Forces and potentials from energy bounds for ¹A₁ and ³A₁ in Li₂H₂⁶⁺ (triangle with a tail, R = 1.25 bohr)

Two electrons move in the continuum around fixed nuclei: H(1), H(2) and Li(1) form an equilateral triangle of side R, and Li(2) is a distance R beyond Li(1), on the line from the triangle's centre, where R = 1.25. In atomic units Ĥ = h₁ + h₂ + 1/r₁₂, with h = −∇²/2 − 1/r_H(1) − 1/r_H(2) − 3/r_Li(1) − 3/r_Li(2). Energies omit the nuclear repulsion, 1/1.25 + 2·3/1.25 + 9/1.25 + 2·3/2.4148 ≈ 15.285. The point group is C2v, with H(1) at (0, 0.63, −1.28), H(2) at (0, −0.63, −1.28), Li(1) at (0, 0, −0.20) and Li(2) at (0, 0, 1.05). In each of the sectors ¹A₁ (totally symmetric) and ³A₁, the levels are E₀ ≤ E₁ ≤ …, with each multiplet counted once. What does an enclosure of E₀ prove about the exact state?

Bounds are rounded outwards (lower ones and ρ down, upper ones up), and the factor 2λ + 2c − s is rounded up. Relative widths come from the printed numbers.

Certified lower bounds on the levels of h include −8.685 (1a₁), −7.443 (2a₁), −4.618 (3a₁) and −3.579 (4a₁). Their sums bound the levels of Ĥ, as the repulsion is positive. Bazley's projection, 1/r₁₂ ≥ (Q r₁₂ Q)⁻¹ with Q spanned by the pairs of 40 orbitals, restores part of it:

sector | some low configurations without repulsion | Bazley's E₀ ≥ | Bazley's E₁ ≥
¹A₁ | (1a₁)² −17.370, 1a₁ 2a₁ −16.128, (2a₁)² −14.886 | −16.066 | −14.726
³A₁ | 1a₁ 2a₁ −16.128, 1a₁ 3a₁ −13.303, 1a₁ 4a₁ −12.264 | −15.340 | −12.586

A normalized ψ of K correlated Gaussians has λ = ⟨Ĥ⟩ and r = (Ĥ − λ)ψ. Even with half its kinetic energy, h is certified to stay above −14.3. So with T the electrons' kinetic energy and any s > 0, Ĥ + c ≥ (T + s)/2 for c = 28.6 + s/2. Given ρ ≤ E₁ and μ ≥ ⟨r|(Ĥ + c)⁻¹|r⟩, the weighted Temple inequality bounds λ − E₀ by ε = μ(ρ + c)/(ρ − λ). Where Bazley's bound on E₀ is closer, ε is the distance to that. The part χ of ψ orthogonal to the exact state lies above ρ and has ⟨χ|Ĥ − E₀|χ⟩ ≤ ε, so ‖χ‖² ≤ b = ε/(ρ − λ) and ⟨χ|T|χ⟩ ≤ τ = 2ε + (2λ + 2c − s)b. By hydrogen's inequality ⟨χ|1/r|χ⟩ ≤ ‖χ‖‖∇χ‖, its 1/r₁₂ is at most √(bτ), and its Σ1/r over both electrons twice that. For an operator A ≥ 0, √⟨A⟩ obeys the triangle inequality, so the exact mean lies between the two values (√⟨ψ|A|ψ⟩ ± √⟨χ|A|χ⟩)², once the larger is divided by 1 − b. Each step is rounded outwards, with μ covering the rounding of λ, and each ± has one more unit in its last digit for the rounding of the root before it.

¹A₁ has ρ = −14.726, s = 5 and c = 31.1. Some smaller bases give:

K | λ | μ | ε | b | τ | √(T in ψ) ± √τ | exact T
32 | −15.989 | 0.00955 | 0.077 | 0.0610 | 1.70 | 2.78 ± 1.32 | [2, 18]
64 | −15.9927 | 0.00109 | 0.0141 | 0.0112 | 0.311 | 2.781 ± 0.559 | [4.9, 11.3]
128 | −15.99311 | 9.97×10⁻⁵ | 0.00129 | 0.00102 | 0.0284 | 2.781 ± 0.170 | [6.8, 8.8]

At K = 256 (84 s), λ = −15.993145 and μ = 9.95×10⁻⁶. Rounding up, ε = 0.000129, b = 0.000129/1.267145 = 0.000102, τ = 2·0.000129 + 25.22·0.000102 = 0.00284 and √(bτ) = 0.000539.

A | mean in ψ | its root ± √(bound in χ) | exact mean | relative width
T | 7.73178 | 2.7806 ± 0.0534 | [7.43, 8.04] | 7.9%
1/r₁₂ | 1.16341 | 1.0786 ± 0.0234 | [1.11, 1.22] | 9.5%
Σ1/r_H(1) | 1.31301 | 1.1459 ± 0.0330 | [1.23, 1.39] | 12%
Σ1/r_Li(1) | 4.29439 | 2.0723 ± 0.0330 | [4.15, 4.44] | 6.8%
Σ1/r_Li(2) | 3.12639 | 1.7682 ± 0.0330 | [3.01, 3.25] | 7.7%

³A₁ has ρ = −12.586, s = 5 and c = 31.1. Some smaller bases give:

K | λ | μ | ε | b | τ | √(T in ψ) ± √τ | exact T
32 | −15.3127 | 0.00384 | 0.0261 | 0.00958 | 0.307 | 3.098 ± 0.556 | [6.4, 13.5]
64 | −15.31425 | 0.000453 | 0.00308 | 0.00113 | 0.0362 | 3.098 ± 0.192 | [8.4, 10.9]
128 | −15.314408 | 4.01×10⁻⁵ | 0.000273 | 0.000101 | 0.00324 | 3.0980 ± 0.0571 | [9.24, 9.96]

At K = 256 (87 s), λ = −15.3144215 and μ = 5.27×10⁻⁶. Rounding up, ε = 0.0000358, b = 0.0000358/2.7284215 = 1.32×10⁻⁵, τ = 2·0.0000358 + 26.58·1.32×10⁻⁵ = 0.000423 and √(bτ) = 7.48×10⁻⁵.

A | mean in ψ | its root ± √(bound in χ) | exact mean | relative width
T | 9.59784 | 3.0980 ± 0.0207 | [9.46, 9.73] | 2.8%
1/r₁₂ | 0.782148 | 0.88439 ± 0.00866 | [0.766, 0.798] | 4.1%
Σ1/r_H(1) | 1.25111 | 1.1185 ± 0.0124 | [1.223, 1.279] | 4.5%
Σ1/r_Li(1) | 3.88902 | 1.9721 ± 0.0124 | [3.840, 3.939] | 2.5%
Σ1/r_Li(2) | 3.84170 | 1.9600 ± 0.0124 | [3.793, 3.891] | 2.6%

The total energy E is E₀ ∈ [λ − ε, λ] plus the centres' own [15.2846, 15.2847]. The virial theorem gives the force on a uniform stretch, −R dE/dR = E + ⟨T⟩:

state | E | E + ⟨T⟩ | dE/dR | the frame tends to
¹A₁ | [−0.7087, −0.7084] | [6.7213, 7.3316] | [−5.87, −5.37] | expand
³A₁ | [−0.0299, −0.0297] | [9.4301, 9.7003] | [−7.77, −7.54] | expand

The exact means are ordered (with overlapping ones in braces) as follows.
T: ¹A₁ < ³A₁
1/r₁₂: ³A₁ < ¹A₁
Σ1/r_H(1): {³A₁, ¹A₁}
Σ1/r_Li(1): ³A₁ < ¹A₁
Σ1/r_Li(2): ¹A₁ < ³A₁